He⁺ at 2 bohr from a hard wall, m = 1: finding a lower bound with a short, complete proof

An electron is kept in z > 0 by a hard wall, and is at distance b from a nucleus B of charge 2, fixed on the z axis at z = 2. Its distance from B's mirror image A is a. E is the lowest level with angular momentum 1 about the z axis. In atomic units
  H = −∇²/2 + V, with V = −2/b.
A large variational calculation gives a computed E, which guides the searches but is not used in the proofs. The task is to prove a lower bound without a basis set, and to find an upper bound.

Use the prolate spheroidal coordinates λ = (a + b)/4 and μ = (a − b)/4, and let p = λ² − μ², so that λ ≥ 1, 0 ≤ μ ≤ 1 and V = −λ/p − μ/p. The lowest state is unique and has no nodes beyond those that its symmetry forces, so it is χ times a function of λ and μ, where χ = x + iy. As ∇²χ = 0, ∇²(χf) = χΔf, where Δf = ∇²f + 2∇χ·∇f/χ. Then
  |∇λ|² = (λ² − 1)/(4p), |∇μ|² = (1 − μ²)/(4p), ∇λ·∇μ = 0, Δλ = λ/p, Δμ = −μ/p.

The local energy of φ = χ exp(−S) is
  W = Hφ/φ = V + ΔS/2 − |∇S|²/2.
For any state ψ of this form, integration by parts gives ⟨ψ|H − W|ψ⟩ = ∫|∇ψ − ψ∇φ/φ|²/2 ≥ 0, so E ≥ inf W (Barta's inequality). Here S must be finite inside the region. It may have cusps, but no kink across a surface, which would add a delta function to W. To be checked by hand, the proof must be short, so allow at most 25 terms in the numerator of W minus a constant, as one fraction in λ and μ. Limits are for ε → 0⁺. Proved bounds are rounded outwards, the window comes from the printed bounds, and its percentage is rounded up.

A beam search adds simple terms to S one at a time, within that limit, with constants sized from the variational calculation. At each step it keeps up to three forms of S, judged by their gap to the computed E and the length of the numerator, and in all it tries about 100. The steps below retrace the start of the winning form, and show in hindsight that all but the last fall short of the final bound. Each new term is compared with others that are picked afterwards, from those that do clearly worse, or from the best few of those that are too long for the search.

Start with S = αλ + βμ + γ ln(λμ), for which
  W = −γ(λ² − 1)/(8λ²p) − γ(1 − μ²)/(8μ²p) + (α − 2)λ/(2p) − (β + 2)μ/(2p) − (γ/λ + α)²(λ² − 1)/(8p) − (1 − μ²)(γ/μ + β)²/(8p).
A search over simple configurations finds a few that bound inf W from above.
  At λ = 1, μ = 1 − ε (at B), εW tends to C₁ = α/4 − β/4 − 1, which must not be negative.
  At λ = 2, μ = 0.5 (3.0 from B), W is W₁ = −α²/10 − αγ/10 − β²/40 − βγ/10 − γ²/8 + 4α/15 − β/15 − γ/8 − 2/3.
  At λ = 1, μ = 0.5 (between A and B, 1.0 from B), W is W₂ = −β²/8 − βγ/2 − γ²/2 + 2α/3 − β/3 − γ/2 − 2.
So inf W ≤ 9W₁/10 + W₂/10 + 31C₁/90 = −9α²/100 − 9αγ/100 − 7β²/200 − 7βγ/50 − 13γ²/80 + 707α/1800 − 323β/1800 − 13γ/80 − 103/90, which is concave. Whatever the coefficients, that is at most −0.485.

Some candidates for a term δf, with all the coefficients optimized (computed):
  f | terms in the numerator | best δ | inf W
  ln(1.2 − μ) | 19 | no gain (meaning under about 1% of what is left to gain)
  1/(2 + μ) | 29 | no gain
  μ/λ | 15 | no gain
  1/λ² | 12 | −0.20 | −0.494
  ln(λ) | 9 | 0.46 | −0.473
The winning form has f = ln(λ), for which Δf = (1/λ² + 3)/(4p), so that S = αλ + βμ + γ ln(λμ) + δ ln(λ).
The winning form has two more terms, ln(2 + μ) and μ³, which raise inf W to about −0.45048 (computed). But no short proof is found beyond this step, so stop here.
This step's optimum has α ≈ 1.93, β ≈ −1.61, γ ≈ −0.481 and δ ≈ 0.460. To leave room to round the coefficients, aim for E ≥ −0.476. The best bound proved along the way is E ≥ −0.454, with S = 189λ/100 − 73μ/25 − 23 ln(λμ)/25 + 22 ln(λ)/25 + 5 ln(2 + μ), but its proof is not short enough to check by hand.

Round the coefficients to fractions one at a time, optimizing the rest again. Repeat with larger denominators, and keep the shortest proof found. With S = 29λ/15 − 8μ/5 − 29 ln(λμ)/60 + 7 ln(λ)/15,
  ∂S/∂λ = 29/15 − 1/(60λ)
  ∂S/∂μ = −29/(60μ) − 8/5
  ΔS = −(1/λ² − 29/μ² − 84 − 464λ − 384μ)/(240p)
Multiply W + 0.476 by D = 144000λ²μ²(λ² − μ²), which is positive, one part at a time:
  D(V + 0.476) = −144000λ³μ² − 144000λ²μ³ + 68544λ⁴μ² − 68544λ²μ⁴
  DΔS/2 = 8700λ² − 300μ² + 25200λ²μ² + 139200λ³μ² + 115200λ²μ³
  D|∇S|²/2 = 5μ²(116λ − 1)²(λ² − 1) + 5λ²(1 − μ²)(29 + 96μ)²
    = 4205λ² − 5μ² + 27840λ²μ + 1160λμ² − 25400λ²μ² − 1160λ³μ² − 27840λ²μ³ + 67280λ⁴μ² − 46080λ²μ⁴
  N = D(W + 0.476) = 4495λ² − 295μ² − 27840λ²μ − 1160λμ² + 50600λ²μ² − 3640λ³μ² − 960λ²μ³ + 1264λ⁴μ² − 22464λ²μ⁴
W is lowest near λ = 1.4, μ = 1, so try simple squares, including some that are small there, along with factors that can't be negative in any configuration, and choose among them by linear programming:
  N = 2496λ²(1 − 3μ)²(1 − μ²) + 3535λ²(1 − 3μ)²(1 − μ)/2 + 352λ³μ²(λ − 1)/5 + 203λ²(1 − μ)² + 57λ²(1 − μ)³/2 + 8μ²(7 + 746λ)(λ − 1)³/5 + 1419μ²(λ² − 1)/5
In the final forms, every term is a product of squares and of factors that are nonnegative in the allowed ranges, so W ≥ −0.476 everywhere, and E ≥ −0.476.

For an upper bound, try ψ = χP exp(−S), with S = αλ and P equal to (λμ) times a polynomial. With the parameters optimized (computed), a constant polynomial gives −0.4270.
For one more term in it, 10 candidates are tried. The best, and a few of those that do clearly worse, would give:
  λ²: −0.4275
  μ²: −0.4481
  λμ²: −0.4468
Keep μ².

Take S = 12λ/5 and P = λμ(1 + μ²). By the variational principle E ≤ ⟨WP² + |∇P|²/2⟩/⟨P²⟩, where ⟨X⟩ is the mean of X with weight |χ|² exp(−2S). Here
  W = V + ΔS/2 − |∇S|²/2 = (18 + 5λ − 25μ − 18λ²)/(25p)
  P² = λ²μ² + 2λ²μ⁴ + λ²μ⁶
  |∇P|²/2 = (λ² − μ² + 6λ²μ² − 2μ⁴ + 5λ²μ⁴ − μ⁶ − 8λ²μ⁶)/(8p)
The volume element times |χ|² is proportional to (1 − μ²)(λ² − 1)(λ² − μ²), with μ from 0 to 1 and λ from 1 to ∞. Every integrand is then a polynomial times exp(−kλ), and the integrals Aₙ of λⁿ exp(−kλ) obey Aₙ = A₀ + nAₙ₋₁/k.
With the exact means, ⟨P²⟩ ≈ 1.0264 and ⟨WP² + |∇P|²/2⟩ ≈ −0.45991, which proves E ≤ −0.4480.

Together, −0.476 ≤ E ≤ −0.4480, a window of 0.028. The continuum for this symmetry starts at 0, so the state is bound, and the window is at most 6.3% of its binding energy.